H in a harmonic well: finding a lower bound with a short, complete proof

An electron moves at distance r from a charge 1 fixed at the origin, and at distance ρ from the z axis. A harmonic trap centred on the origin has frequency 0.5 along z and 0 across. E is the ground-state energy. In atomic units
  H = −∇²/2 + V, with V = z²/8 − 1/r.
A large variational calculation gives a computed E, which guides the searches but is not used in the proofs. The task is to prove a lower bound without a basis set, and to find an upper bound.

The configurations are 0 ≤ ρ ≤ r, and V = −1/r + r²/8 − ρ²/8. The lowest state is unique and has no nodes, so it is a function of r and ρ. With Δ = ∇²,
  |∇r|² = 1, |∇ρ|² = 1, ∇r·∇ρ = ρ/r, Δr = 2/r, Δρ = 1/ρ.

The local energy of φ = exp(−S) is
  W = Hφ/φ = V + ΔS/2 − |∇S|²/2.
For any state ψ of this form, integration by parts gives ⟨ψ|H − W|ψ⟩ = ∫|∇ψ − ψ∇φ/φ|²/2 ≥ 0, so E ≥ inf W (Barta's inequality). Here S must be finite inside the region. It may have cusps, but no kink across a surface, which would add a delta function to W. To be checked by hand, the proof must be short, so allow at most 15 terms in the numerator of W minus a constant, as one fraction in r and ρ. Limits are for ε → 0⁺. Proved bounds are rounded outwards, the window comes from the printed bounds, and its percentage is rounded up.

A beam search adds simple terms to S one at a time, within that limit, with constants sized from the variational calculation. At each step it keeps up to three forms of S, judged by their gap to the computed E and the length of the numerator, and in all it tries about 60. The steps below retrace the winning form, and show in hindsight that all but the last fall short of the final bound. Each new term is compared with others that are picked afterwards, from those that do clearly worse, or from the best few of those that are too long for the search.

Start with S = αr, for which
  W = (α − 1)/r − α²/2 + r²/8 − ρ²/8.
A search over simple configurations finds a few that bound inf W from above.
  At r = ε, ρ = 0 (at the origin, along the axis), εW tends to C₁ = α − 1, which must not be negative.
  At r = 1/ε, ρ = 1/ε (far away, perpendicular to the axis), W tends to W₁ = −α²/2.
So inf W ≤ W₁ + C₁ = −α²/2 + α − 1 = −1/2 − (α − 1)²/2. Whatever the coefficients, that is at most −0.5.

Some candidates for a term βf, with all the coefficients optimized (computed):
  f | terms in the numerator | best β | inf W
  ρ²/(3 + r) | 16 | −0.14 | −0.485
  ln(2 + ρ²) | 10 | no gain (meaning under about 1% of what is left to gain)
  ρ³/(1 + r)² | 32 | −0.094 | −0.484
  (r² − ρ²)²/r² | 12 | no gain
  r² − ρ² | 6 | 0.058 | −0.460
The winning form has f = r² − ρ², for which Δf = 2, so that S = αr + β(r² − ρ²) and
  W = (α − 1)/r + β + r²/8 − (16β² + 1)ρ²/8 − (α + 2βr)²/2 + 2βρ²(α + 2βr)/r.
A search over simple configurations finds a few that bound inf W from above.
  At r = 1/ε, ρ = 1/ε (far away, perpendicular to the axis), W tends to W₁ = β − α²/2.
  At r = 0.5, ρ = 0 (along the axis), W is W₂ = −α²/2 − αβ − β²/2 + 2α + β − 63/32.
  At r = 1, ρ = 0.5 (at 30° to the axis), W is W₃ = −α²/2 − 3αβ/2 − 3β²/2 + α + β − 29/32.
So inf W ≤ 3W₁/10 + 2W₂/5 + 3W₃/10 = −α²/2 − 17αβ/20 − 13β²/20 + 11α/10 + β − 339/320, which is concave. Whatever the coefficients, that is at most −0.45.

Some candidates for a term γf, with all the coefficients optimized (computed):
  f | terms in the numerator | best γ | inf W
  (r² − ρ²)²/r² | 12 | −0.0066 | −0.452
  ρ²/r | 10 | 0.029 | −0.433
  ρ² | 6 | no gain
  ρ²/(3 + ρ²) | 22 | 0.063 | −0.438
  (r² − ρ²)/(3 + r) | 17 | −0.46 | −0.424
  r²/(3 + r) | 14 | −0.018 | −0.458
The winning form has f = ρ²/r, for which Δf = 4/r − 4ρ²/r³, so that S = αr + β(r² − ρ²) + γρ²/r.
The optimum has α ≈ 1.00, β ≈ 0.0964 and γ ≈ 0.0294. To leave room to round the coefficients, aim for E ≥ −0.436.

Round the coefficients to fractions one at a time, optimizing the rest again. Repeat with larger denominators, and keep the shortest proof found. With S = r + (r² − ρ²)/10 + ρ²/(30r),
  ∂S/∂r = 1 − ρ²/(30r²) + r/5
  ∂S/∂ρ = ρ/(15r) − ρ/5
  ΔS = 32/(15r) − 2ρ²/(15r³) + 1/5
Multiply W + 0.436 by D = 9000r⁴, which is positive, one part at a time:
  D(V + 0.436) = −9000r³ + 3924r⁴ + 1125r⁶ − 1125r⁴ρ²
  DΔS/2 = 9600r³ − 600rρ² + 900r⁴
  D|∇S|²/2 = 5(30r² − ρ² + 6r³)² − 20ρ²(30r² − ρ² + 6r³)(3r − 1) + 20r²ρ²(3r − 1)²
    = 4500r⁴ + 320r²ρ² − 15ρ⁴ + 1800r⁵ − 1860r³ρ² + 60rρ⁴ + 180r⁶ − 180r⁴ρ²
  N = D(W + 0.436) = 600r³ − 600rρ² + 324r⁴ − 320r²ρ² + 15ρ⁴ − 1800r⁵ + 1860r³ρ² − 60rρ⁴ + 945r⁶ − 945r⁴ρ²
W is lowest near r = 1.2, ρ = 1.2, so try simple squares, including some that are small there, along with factors that can't be negative in any configuration, and choose among them by linear programming:
  N = 26r²(7 − 6r)²(r² − ρ²) + 24r(5 − 4r)²(r² − ρ²) + 3r(2r + 20ρ² + 3r³)(r² − ρ²) + 4r⁴ + 15ρ⁴
In the final forms, every term is a product of squares and of factors that are nonnegative in the allowed ranges, so W ≥ −0.436 everywhere, and E ≥ −0.436.

For an upper bound, try ψ = P exp(−S), with S = αr and P a polynomial. With the parameters optimized (computed), a constant polynomial gives −0.3943.
For one more term in it, eight candidates are tried. The best, and a few of those that do clearly worse, would give:
  r² − ρ²: −0.4086
  r²: −0.3999
  r: −0.4000
Keep r² − ρ².
The other seven are tried for the next term, and are listed in the same way:
  r²: −0.4087
  ρ⁴: −0.4086
  r³: −0.4087
  r: −0.4105
Keep r.

Take S = 4r/3 and P = 7 − (r² − ρ²) + 3r. By the variational principle E ≤ ⟨WP² + |∇P|²/2⟩/⟨P²⟩, where ⟨X⟩ is the mean of X with weight exp(−2S). Here
  W = V + ΔS/2 − |∇S|²/2 = 1/(3r) − 8/9 + r²/8 − ρ²/8
  P² = 49 + 42r − 5r² + 14ρ² − 6r³ + 6rρ² + r⁴ − 2r²ρ² + ρ⁴
  |∇P|²/2 = 9/2 − 6r + 6ρ²/r + 2r² − 2ρ²
Averaged over directions, ρ² → 2r²/3, ρ⁴ → 8r⁴/15 and ρ⁶ → 16r⁶/35. The radial integral has the weight r², with r from 0 to ∞. Every integrand is then a polynomial times an exponential, and ∫rⁿ exp(−kr) = n!/kⁿ⁺¹.
With the exact means, ⟨P²⟩ ≈ 98.658 and ⟨WP² + |∇P|²/2⟩ ≈ −40.474, which proves E ≤ −0.4102.

Together, −0.436 ≤ E ≤ −0.4102, a window of 0.0258. The continuum starts at 0.25, so the state is bound, and the window is at most 4.0% of its binding energy.